Temple and Lehmann bounds for a sum of two powers in the s wave

In the continuum in three dimensions, H = −∇² + V(r) (ħ = 1, mass ½), with V(r) = r^(3/2) − 15/√r. Bound the lowest level E with ℓ = 0, using N-term polynomials in r times r e^(−2.5r) or in r² times r e^(−2r²) as reduced radial functions. Errors are relative to the kinetic energy.

Bounds are rounded outwards (lower ones down, upper ones up), and Temple's parameter ρ is rounded down. Errors and the gap come from the printed numbers.

Temple's bound, E ≥ ⟨H⟩ − σ²/(ρ − ⟨H⟩) with σ² = ⟨H²⟩ − ⟨H⟩², follows from (H − E)(H − ρ) ≥ 0. It needs a ρ above ⟨H⟩ and no higher than the rest of this sector's spectrum. Interval arithmetic shows V ≥ −5.486 − 8.53/r. That Coulomb potential, a constant plus −b/r with b = 8.53, adds −b²/(2n + 2)² to that constant for n nodes. It therefore has its second level at −5.486 − (8.53/4)² ≈ −10.034, so take ρ = −10.1. For reference, node counting gives −15.6993453 < E < −15.6993452, with a kinetic energy near 5.88. The tables give the N-term Ritz upper bound, that state's variance and Temple bound, and Lehmann's lower bound. Brackets give errors from the middle of the node count's interval.

For u = r e^(−2.5r), Hu/u = 5/r − 15/√r − 6.25 + r^(3/2). ⟨1/r⟩ = 5/2 = 2.5, ⟨1/√r⟩ = 3√5 √π/8 ≈ 1.486248 and ⟨r^(3/2)⟩ = 21√5 √π/160 ≈ 0.5201867, so ⟨H⟩ ≈ −15.52353. The square is 25/r² − 150/r^(3/2) + 162.5/r + 187.5/√r + 39.0625 + 10√r − 30r − 12.5r^(3/2) + r³, so ⟨H²⟩ ≈ 312.500 − 743.124 + 406.250 + 278.671 + 39.063 + 7.431 − 18.000 − 6.502 + 0.480 ≈ 276.769 and σ² ≈ 35.789. Temple subtracts 35.789/5.4235 ≈ 6.599.
With u normalized and ru added, the matrices of 1, H and H² are S ≈ [[1, 0.6], [0.6, 0.48]], H ≈ [[−15.5235, −9.42869], [−9.42869, −6.28782]] and G ≈ [[276.769, 126.133], [126.133, 104.774]]. From the unrounded entries, Ritz's equation is λ² + 20.2057λ + 72.5741 ≈ 0. Lehmann's bound, the best Temple bound in the span, is the root below ρ of det(G − ρH − λ(H − ρS)), here λ² − 53.2217λ − 1129.17 ≈ 0.
N | Ritz | its σ² | its Temple bound | Lehmann
1 | −15.52 (3.1%) | 35.8 | −22.13 (109%) | −22.13 (109%)
2 | −15.53 (2.9%) | 28.6 | −20.80 (87%) | −16.26 (9.5%)
3 | −15.673 (0.45%) | 6.57 | −16.86 (20%) | −15.94 (4.1%)
4 | −15.6974 (0.033%) | 1.61 | −15.99 (4.9%) | −15.793 (1.6%)
6 | −15.69914 (0.0035%) | 0.659 | −15.82 (2.1%) | −15.744 (0.76%)
8 | −15.699251 (0.0016%) | 0.426 | −15.776 (1.3%) | −15.727 (0.47%)
At N = 8 (80 ms), the Ritz state's innermost 1% of probability carries 98% of σ², and its outermost 1% carries under 1%. The node count's ρ = −7.71 would take Lehmann's bound to −15.7088 (0.16%).

For u = r e^(−2r²), Hu/u = −15/√r + 12 + r^(3/2) − 16r². ⟨1/√r⟩ ≈ 1.44641, ⟨r^(3/2)⟩ ≈ 0.452003 and ⟨r²⟩ = 3/8 = 0.375, so ⟨H⟩ ≈ −15.2441. The square is 225/r − 360/√r + 144 − 30r + 504r^(3/2) − 384r² + r³ − 32r^(7/2) + 256r⁴, so ⟨H²⟩ ≈ 507.771 − 520.707 + 144.000 − 16.926 + 227.809 − 144.000 + 0.282 − 8.136 + 60.000 ≈ 250.09 and σ² ≈ 17.71. Temple subtracts 17.71/5.144 ≈ 3.443.
Adding r²u gives S ≈ [[1, 0.375], [0.375, 0.234375]], H ≈ [[−15.2441, −5.77579], [−5.77579, −2.57594]] and G ≈ [[250.093, 93.0548], [93.0548, 39.8393]]. From the unrounded entries, Ritz's equation is λ² + 19.3807λ + 63.0217 ≈ 0. Lehmann's is λ² + 16.2856λ − 42.8100 ≈ 0.
N | Ritz | its σ² | its Temple bound | Lehmann
1 | −15.24 (7.8%) | 17.7 | −18.69 (51%) | −18.69 (51%)
2 | −15.24 (7.8%) | 17.5 | −18.65 (50%) | −18.59 (49%)
3 | −15.57 (2.2%) | 11.0 | −17.59 (32%) | −17.24 (26%)
4 | −15.59 (1.9%) | 10.5 | −17.51 (31%) | −17.23 (26%)
6 | −15.650 (0.84%) | 7.79 | −17.06 (23%) | −16.82 (19%)
8 | −15.671 (0.48%) | 6.23 | −16.79 (19%) | −16.62 (16%)
At N = 8 (70 ms), the Ritz state's innermost 1% of probability carries 68% of σ², and its outermost 1% carries 2%.

With ρ = −10.1, the tables give at best −15.727 ≤ E ≤ −15.699251, a gap of 0.47%.